A biaxial molecular magnet of spin 33/2 in a field along its hard axis: bounds from sums of squares

A giant spin has the anisotropy D S_z² + E′(S_x² − S_y²), with D = −1 and E′ = 0.3, so that z is its easy axis and x its hard one. The Zeeman field is (30, 0, 0). On the 34 states of S = 33/2, with [S_x, S_y] = iS_z,
H = 0.3 S_x² − 0.3 S_y² − S_z² − 30 S_x.
Bound the lowest eigenvalue E.

Bounds are rounded outwards (lower ones down, upper ones up). Gaps and percentages come from the printed numbers, unless stated otherwise.

A coherent state along the unit vector n has ⟨S_x²⟩ = 264 n_x² + 8.25, so ⟨H⟩ = 79.2 n_x² − 79.2 n_y² − 264 n_z² − 495 n_x − 8.25. At n = (√0.519751, 0, 0.693), E ≤ −450.7355. At the unrounded minimum the curvatures of ⟨H⟩/S are 19.965 and 22.400, so harmonic fluctuations would lower its −450.73558 by (√22.400 − √19.965)²/4, to −450.75309 (uncertified). With m the projection on the unrounded best n, the states m = 31/2 and 29/2 lie 21.2 and 42.4 above m = 33/2, and |⟨33/2|H|29/2⟩| ≈ 0.874. Mixing m ≥ 29/2 gives E ≤ −450.75414, m ≥ 25/2 gives E ≤ −450.75567 and m ≥ 17/2 gives E ≤ −450.75575.

Berezin–Lieb. H is an integral over coherent-state projectors, which resolve the identity, of a function found by S_x → 17.5 n_x and S_x² → 17.5·18 n_x² − 8.75. So E is at least that function's minimum on the sphere. The function is 94.5 n_x² − 94.5 n_y² − 315 n_z² − 525 n_x + 8.75. Adding 315 (n² − 1) and completing squares, E ≥ 8.75 − 315 − 262.5²/409.5 ≥ −474.5193.

Real squares. Adding 1 times the Casimir S_x² + S_y² + S_z² = 288.75 gives H + 288.75 = 1.3 S_x² + 0.7 S_y² − 30 S_x. Completing each square, E ≥ −288.75 − 15²/1.3 ≥ −461.8270. Equality would need the sharp values S_x ≈ 11.5 and S_y = 0, against ΔS_y ΔS_z ≥ |⟨S_x⟩|/2 ≈ 5.75.

Complex squares are positive too, and bring in the commutators:
A = 1.30095 S_x − 14.9871, A†A = 1.6924709025 S_x² − 38.99493549 S_x + 224.61316641,
B = 0.00095 S_z − 0.0258 iS_y, B†B = 0.00066564 S_y² + 0.0000009025 S_z² − 0.00002451 S_x.
With 1.00095 times the Casimir,
H + 289.0243125 = 1.30095 S_x² + 0.70095 S_y² + 0.00095 S_z² − 30 S_x = A†A/1.30095 + B†B/0.00095 + r S_y² − 14.9871²/1.30095,
where r = 0.70095 − 0.0258²/0.00095 ≈ 0.00028 > 0. So E ≥ −289.0243125 − 14.9871²/1.30095 ≥ −461.6776.

Diagonalization gives E ≤ −450.75675, which is about 0.0212 below the best coherent state's −450.73558. Gaps are shares of that 0.0212. The ground state's unrounded moments give ⟨A†A/1.30095⟩ ≈ 5.7, ⟨B†B/0.00095⟩ ≈ 5.2 and ⟨r S_y²⟩ ≈ 0.0021. The harmonic estimate is too high by 17%. The best sums of squares of polynomials of degree d in the spin give these bounds, beside the (uncertified) moments of their dual solutions. Each row has its own certificate, which isn't printed, so d = 1 can beat the rounded squares above.
d | operators | E ≥ | gap | ⟨S_x²⟩ | ⟨S_y²⟩ | ⟨S_z²⟩ | ⟨S_x⟩ | time
1 | 4 | −461.67745 | 51513% | 132.71 | 0.21 | 155.83 | 11.52 | 20 ms
2 | 9 | −450.80901 | 247% | 147.69 | 6.99 | 134.07 | 11.97 | 60 ms
3 | 16 | −450.76349 | 32% | 146.63 | 7.62 | 134.51 | 11.93 | 0.2 s
4 | 25 | −450.75769 | 4.4% | 146.46 | 7.70 | 134.59 | 11.93 | 0.4 s
exact | – | −450.75676 | – | 146.44 | 7.71 | 134.60 | 11.93 | –

For other spins, with the linear terms multiplied by S/16.5, the energy, that scale and each method's gap are below. The row S = 33/2 uses the figures above, and the others unrounded ones.
S | E ≤ | scale | Berezin–Lieb | real squares | d = 1 | d = 2
4 | −27.9003 | 0.276 | 2303% | 824% | 784% | 0.68%
8 | −107.5027 | 0.104 | 11611% | 4998% | 4869% | 45%
33/2 | −450.7567 | 0.0212 | 112088% | 52218% | 51513% | 247%
33 | −1791.9783 | 0.0198 | 233644% | 112691% | 111893% | 165%
66 | −7146.3957 | 0.0258 | 354172% | 173883% | 173252% | 95%